Contact forces on a line: energy bounds for AABB and AAABB with masses 1 : 2

Particles on a continuous line, at zero total momentum, have H = Σpᵢ²/2mᵢ − Σgᵢⱼ δ(xᵢ − xⱼ), with ħ = 1, masses m_A = 1 and m_B = 2, and couplings g_AA = 0, g_AB = 2 and g_BB = 3. Like particles are bosons. Bound the bottom E of the spectrum of AABB and AAABB, and test its stability.

Bounds given as decimals are rounded outwards (lower ones down, upper ones up), and decimal values of ε down. Percentages come from the printed numbers.

Pairs. If the kinetic energy is shared out as Σaᵢⱼpᵢⱼ², with pᵢⱼ conjugate to xᵢ − xⱼ, each attractive pair contributes at least −g²/4a. With μ the reduced mass, the naive a = 1/[2μ(N − 1)], for N particles, drops the pairs' overall motion, and Hall and Post's a = (mᵢ + mⱼ)/(2μΣm) does not. Their optimized version also mixes spectators' momenta into each pᵢⱼ (particles are numbered alphabetically). Percentages are gaps to the best upper bound, relative to its size.
For AABB, the attractive pairs AB and BB get a = (1/4, 1/6) and E ≥ 4 × (−4) − 27/2 = −59/2 (114%), or a = (3/8, 1/3) and E ≥ 4 × (−8/3) − 27/4 = −209/12 (27%). With p₁₃ = (p₁ − p₃)/2 − (59/202)p₂ − (53/202)p₄ and p₃₄ = (p₃ − p₄)/2, the shares can be a = (0.39831, 0.41003), rounded down, and E ≥ −15.53 (13%).
For AAABB, the attractive pairs AB and BB get a = (3/16, 1/8) and E ≥ 6 × (−16/3) − 18 = −50 (169%), or a = (9/28, 2/7) and E ≥ 6 × (−28/9) − 63/8 = −637/24 (43%). With p₁₄ = (p₁ − p₄)/2 − (49/162)(p₂ + p₃) − (5/18)p₅ and p₄₅ = (p₄ − p₅)/2, the shares can be a = (0.3881, 0.3850), rounded down, and E ≥ −21.31 (15%).

Orderings. Cut space into the orderings of the particles, and split each contact's g into shares y and y′ for the two orderings that meet there. In one ordering, give the particles numbers u that step up by y from left to right. Completing the squares |∂ᵢΨ + 2mᵢuᵢΨ|², with Σmu shifted to 0, absorbs those shares and leaves the energy ε = −2[Σmu² − (Σmu)²/Σm], so E ≥ min ε. One choice is y = g/2. Another is Barta's, 2mᵢuᵢ = −∂ᵢ ln ψ for ψ = exp(−Σκᵢⱼ|xᵢ − xⱼ|) with κ = μg, and then ε is ψ's local energy. Mirror images are counted together.
For AABB, κ = 0 (AA), 4/3 (AB) and 3 (BB).
ordering | ε for y = g/2 | 2mu from ψ | its ε
AABB | −38/3 | −8/3, −8/3, −1/3, 17/3 | −91/6
ABAB | −44/3 | −8/3, −3, 0, 17/3 | −83/6
ABBA | −67/4 | −8/3, −3, 3, 8/3 | −209/18
BAAB | −8 | −17/3, 0, 0, 17/3 | −289/18
Halving is limited by ABBA, where u = (0, 1, 5/2, 7/2) and E ≥ −2[107/4 − (21/2)²/6] = −67/4 (22%). Barta's choice is limited by BAAB, and gives E ≥ −289/18 (17%).
For AAABB, κ = 0 (AA), 4/3 (AB) and 3 (BB).
ordering | ε for y = g/2 | 2mu from ψ | its ε
AAABB | −15 | −8/3, −8/3, −8/3, 1, 7 | −139/6
AABAB | −136/7 | −8/3, −8/3, −5/3, 0, 7 | −361/18
AABBA | −22 | −8/3, −8/3, −5/3, 13/3, 8/3 | −289/18
ABAAB | −104/7 | −8/3, −13/3, 0, 0, 7 | −41/2
ABABA | −24 | −8/3, −13/3, 0, 13/3, 8/3 | −33/2
BAAAB | −8 | −7, 0, 0, 0, 7 | −49/2
Halving is limited by ABABA, where u = (0, 1, 2, 3, 4) and E ≥ −2[40 − 14²/7] = −24 (29%). Barta's choice is limited by BAAAB, and gives E ≥ −49/2 (32%).

Best shares. Maximizing min ε, with y + y′ ≥ g at each contact, is a convex problem, whose solution is rounded here. The last column compares its multipliers with the orderings' probabilities in the best one-term trial state, each rounded so that they add up to 1. For AABB:
ordering | y | ε | probability
AABB | 0, 1.117, 1.5 | −13.80 | 0.349 / 0.333
ABAB | 0.687, 0.883, 1.226 | −13.81 | 0.300 / 0.298
ABBA | 0.774, 1.5, 0.774 | −13.80 | 0.270 / 0.293
BAAB | 1.313, 0, 1.313 | −13.80 | 0.081 / 0.076
So E ≥ −13.81, and with six decimals in y, E ≥ −13.796 (0.27%, 0.06 s).
For AAABB:
ordering | y | ε | probability
AAABB | 0, 0, 1.284, 1.5 | −18.69 | 0.178 / 0.154
AABAB | 0, 0.858, 0.716, 1.385 | −18.70 | 0.175 / 0.164
AABBA | 0, 0.958, 1.5, 0.615 | −18.70 | 0.348 / 0.380
ABAAB | 0.471, 1.142, 0, 1.461 | −18.69 | 0.133 / 0.127
ABABA | 0.539, 1.042, 1.042, 0.539 | −18.69 | 0.134 / 0.147
BAAAB | 1.529, 0, 0, 1.529 | −18.71 | 0.032 / 0.028
So E ≥ −18.71, and with six decimals in y, E ≥ −18.70 (0.70%, 0.03 s).

Upper bounds. The state exp(−Σ c × gap between neighbours) is continuous if each rate c depends only on the two groups that the gap separates, and an ordering then has weight Π1/c, as does its mirror image.
For AABB, ψ has c = 8/3 (A|ABB), 17/3 (B|AAB), 16/3 (AA|BB) and 17/3 (AB|AB), and the weighted mean of its ε gives E ≤ −13.70. Rates (2.8, 5.5, 5.2, 5.8) give −13.746, and a sum of six such terms gives −13.759 (0.7 s).
For AAABB, ψ has c = 8/3 (A|AABB), 7 (B|AAAB), 16/3 (AA|ABB), 7 (AB|AAB) and 8 (BB|AAA), and the weighted mean of its ε gives E ≤ −18.44. Rates (2.9, 6.7, 5.5, 7.1, 7.6) give −18.55, and a sum of six such terms gives −18.57 (1.2 s).

Result. The same method bounds the fragments, whose energies are the break-up thresholds. For AABB, −13.796 ≤ E ≤ −13.759. The thresholds obey E(ABB) ≥ −9.051, E(BB) + E(AA) ≥ −4.500, E(AAB) ≥ −2.746 and E(AB) + E(AB) ≥ −2.667, so AABB is stable by at least 4.7. For AAABB, −18.70 ≤ E ≤ −18.57. The thresholds obey E(AABB) ≥ −13.80, E(ABB) + E(AA) ≥ −9.06, E(AAA) + E(BB) ≥ −4.50 and E(AAAB) ≥ −4.22, and the rest are no lower than the last, so AAABB is stable by at least 4.7.